Casimir inequalities for a spin-(1, 1, ½) Heisenberg strip with three sites and one square per cell

Each cell n ∈ ℤ has spins aₙ, bₙ and cₙ of lengths 1, 1 and ½ (ħ = 1), and

H = Σₙ [2 (aₙ·bₙ + cₙ·aₙ₊₁) + 3 (aₙ·aₙ₊₁ + bₙ·cₙ)].

Bound the ground-state energy per cell, e, in exact rationals by adding angular momenta.

Bounds and percentage ranges are rounded outwards (lower ends down, upper ends up), but a fraction's decimal after ≈ is rounded to the nearest. The gap and percentages come from the printed bounds.

Averaged over n, let x = ⟨aₙ·bₙ⟩, y = ⟨cₙ·aₙ₊₁⟩, z = ⟨aₙ·aₙ₊₁⟩ and u = ⟨bₙ·cₙ⟩, so that e = 2x + 2y + 3z + 3u. A block here is two groups of spins, with one coupling inside each and one between them. The pairs in a group of total length A add up to [A(A + 1) − Σs(s + 1)]/2, and groups of lengths A ≥ B have a scalar product in [−B(A + 1), AB]. A block's lowest level is a linear inequality on the means, and a linear program combines these.

Single bonds give x ≥ −2, y ≥ −1, z ≥ −2 and u ≥ −1, so e ≥ −4 − 2 − 6 − 3 = −15.

Blocks of three spins:
- a₁·(b₁ + a₂) ≥ −1×(2 + 1), so x + z ≥ −3 (the last optimum had −4).
- c₁·(b₁ + a₂) ≥ −½×(2 + 1), so y + u ≥ −3/2 (was −2).
- a₂·(a₁ + a₃) ≥ −1×(2 + 1), so z ≥ −3/2 (was −2).
Then e = 2(x + z) + 2(y + u) + z + u ≥ −6 − 3 − 3/2 − 1 = −23/2 = −11.5. An optimal point is x = −3/2, y = −1/2, z = −3/2, u = −1.

Blocks of up to four spins:
- a₂·(a₁ + b₂ + a₃) ≥ −1×(3 + 1), so x + 2z ≥ −4 (was −9/2).
- b₁·(a₁ + c₁) ≥ −1×(3/2 + 1), so x + u ≥ −5/2.
Then e = (3/2)(x + 2z) + (1/2)(x + u) + 2(y + u) + (1/2)u ≥ −6 − 5/4 − 3 − 1/2 = −43/4 = −10.75. An optimal point is x = −3/2, y = −1/2, z = −5/4, u = −1. Such blocks of five or six gain nothing in x, y, z and u alone.

All two-group blocks of up to six among seven consecutive spins (ordered a₁, b₁, c₁, a₂, …), with 18 unknowns, stay at −43/4.

From above, take products of blocks in which two groups at full length are coupled to their least total spin. The projection theorem gives the moments, and a bond between blocks has their product. Periods of 1, 2 and 3 cells were searched.
- Single spins, repeated every two cells: point a₁, c₁, b₂ up and b₁, a₂, c₂ down. Then x = −1, y = −1/2, z = −1 and u = −1/2, so e ≤ −15/2 = −7.5.
- Pairs, repeated every two cells: couple b₁ with c₁ to total spin ½, pointing down, so that ⟨b₁·c₁⟩ = −1, ⟨bᶻ₁⟩ = −2/3 and ⟨cᶻ₁⟩ = 1/6; likewise b₂ with c₂, pointing up; point a₁ up and a₂ down. Then x = −2/3, y = −1/6, z = −1 and u = −1, so e ≤ −23/3 ≈ −7.6667.
- Up to five spins, repeated every two cells: couple b₁ + a₂ (spin 2) with c₁ to total spin 3/2, pointing down, so that, for example, ⟨b₁·c₁⟩ = −3/4, ⟨bᶻ₁⟩ = −9/10 and ⟨cᶻ₁⟩ = 3/10; likewise b₂ + a₃ with c₂, pointing up. Then x = −81/100, y = −3/4, z = −81/100 and u = −3/4, so e ≤ −39/5 = −7.8.

Numerically, weighted clusters of 9 spins certify e ≥ −10.084 (0.2 s for the best cluster tried), and a matrix-product state of bond dimension 32 certifies e ≤ −9.716 (1 s). The gap between the rational bounds −43/4 and −39/5 is 2.95, about 30% of |e| ≈ 9.716. By the numerical bounds, the rational lower bound's own error is 22 to 36% of that gap.

The matrix-product state has x = −1.253, y = −0.499, z = −1.182 and u = −0.889 (uncertified). Its excess over −43/4, which includes its own error, is the sum of each inequality's slack times its multiplier:

inequality | slack | multiplier | product
x + 2z ≥ −4 | 0.383 | 3/2 | 0.575
x + u ≥ −5/2 | 0.358 | 1/2 | 0.179
y + u ≥ −3/2 | 0.112 | 2 | 0.224
u ≥ −1 | 0.111 | 1/2 | 0.056

These products, from the rounded means, add up to 1.034.

With coupling J on the z and u bonds, e = 2x + 2y + Jz + Ju. Other blocks then matter too:
- a₂·(c₁ + b₂) ≥ −1×(3/2 + 1), so x + y ≥ −5/2.
- a₂·(a₁ + c₁ + b₂) ≥ −1×(5/2 + 1), so x + y + z ≥ −7/2.
- a₂·(a₁ + c₁ + b₂ + a₃) ≥ −1×(7/2 + 1), so x + y + 2z ≥ −9/2.

J | optimal x, y, z, u | e ≥
0 to 2 | −7/4, −3/4, −1, −3/4 | −5 − (7/4)J
2 to 4 | −3/2, −1/2, −5/4, −1 | −4 − (9/4)J
4 to 8 | −1, −1/2, −3/2, −1 | −3 − (5/2)J